The best order of 5 unequal parallel dipoles in a quartic well

5 classical particles move on the x axis: 3 of kind A (moment q = 4, trap energy x⁴) and 2 of kind B (moment q = 9, trap energy 2.25x⁴). A pair at distance r adds qq′/r³. Find the order in the ground state, and enclose its energy E₀.

Bounds, including the cost of other orders, are rounded outwards (lower ones down, upper ones up), and the closest rival's energy down and its slack up. Percentages come from the printed bounds.

In a fixed order each pair energy is convex in x′ − x, so it lies above its tangent at trial positions, a constant force 3qq′/r⁴. The particles then decouple. With G the net force on one from the others, minimizing qx⁴/4 − Gx gives E ≥ E_trial − Σ [qx⁴/4 − Gx + ¾(G⁴/q)^(1/3)] for that whole order. Take ABABA at −2.38, −1.17, 0, 1.17, 2.38. For each later particle, a row gives the distance, the pair energy and the force on that particle.
A₁ | 1.21, 20.321, 50.383 | 2.38, 1.187, 1.496 | 3.55, 0.805, 0.68 | 4.76, 0.148, 0.094
B₂ | 1.17, 22.477, 57.634 | 2.34, 6.322, 8.105 | 3.55, 0.805, 0.68
A₃ | 1.17, 22.477, 57.634 | 2.38, 1.187, 1.496
B₄ | 1.21, 20.321, 50.383
particle | G | qx³ | slack
A₁ | −52.653 | −53.925 | 0.012
B₂ | −16.036 | −14.415 | 0.035
A₃ | 0 | 0 | 0
B₄ | 16.036 | 14.415 | 0.035
A₅ | 52.653 | 53.925 | 0.012
The rows' pair energies sum to 22.461 + 29.604 + 23.664 + 20.321, and the trap adds 72.603. The minimum for ABABA is therefore in [168.559, 168.654].

trial for ABABA | lower | upper | gap/E₀
equal spacing 1.2 from −2.4, matched to the equilibrium | 167.1 | 168.9 | 1.1%
equilibrium rounded to 0.1 | 167.1 | 168.9 | 1.1%
equilibrium rounded to 0.01 | 168.559 | 168.654 | 0.056%
equilibrium rounded to 0.001 | 168.64458 | 168.64482 | 0.00014%

The closest rival, AABBA, taken at −2.41, −1.42, −0.25, 1.16, 2.37, has the unbalanced forces 0.303, 1.118, −1.035, 0.151, −0.249, so it can't go below its energy less its slack, 170.517 − 0.191 = 170.326. Certifying all 6 orders (up to reflection) at their equilibria, in interval arithmetic, took 0.01 s.
rank | order | spacings | E, at least
1 | ABABA | 1.20, 1.17, 1.17, 1.20 | 168.64477
2 | AABBA | 0.99, 1.17, 1.41, 1.21 | 170.51
3 | ABAAB | 1.19, 1.14, 0.95, 1.14 | 177.03
4 | AABAB | 0.98, 1.14, 1.16, 1.16 | 177.21
5 | AAABB | 0.97, 0.94, 1.15, 1.38 | 178.78
6 | BAAAB | 1.12, 0.92, 0.92, 1.12 | 186.72
The first equilibrium's energy is at most 168.64478. So 168.64477 ≤ E₀ ≤ 168.64478, and the ground state is ABABA. Any inequivalent order costs at least 1.8 more, about 1.1% of E₀.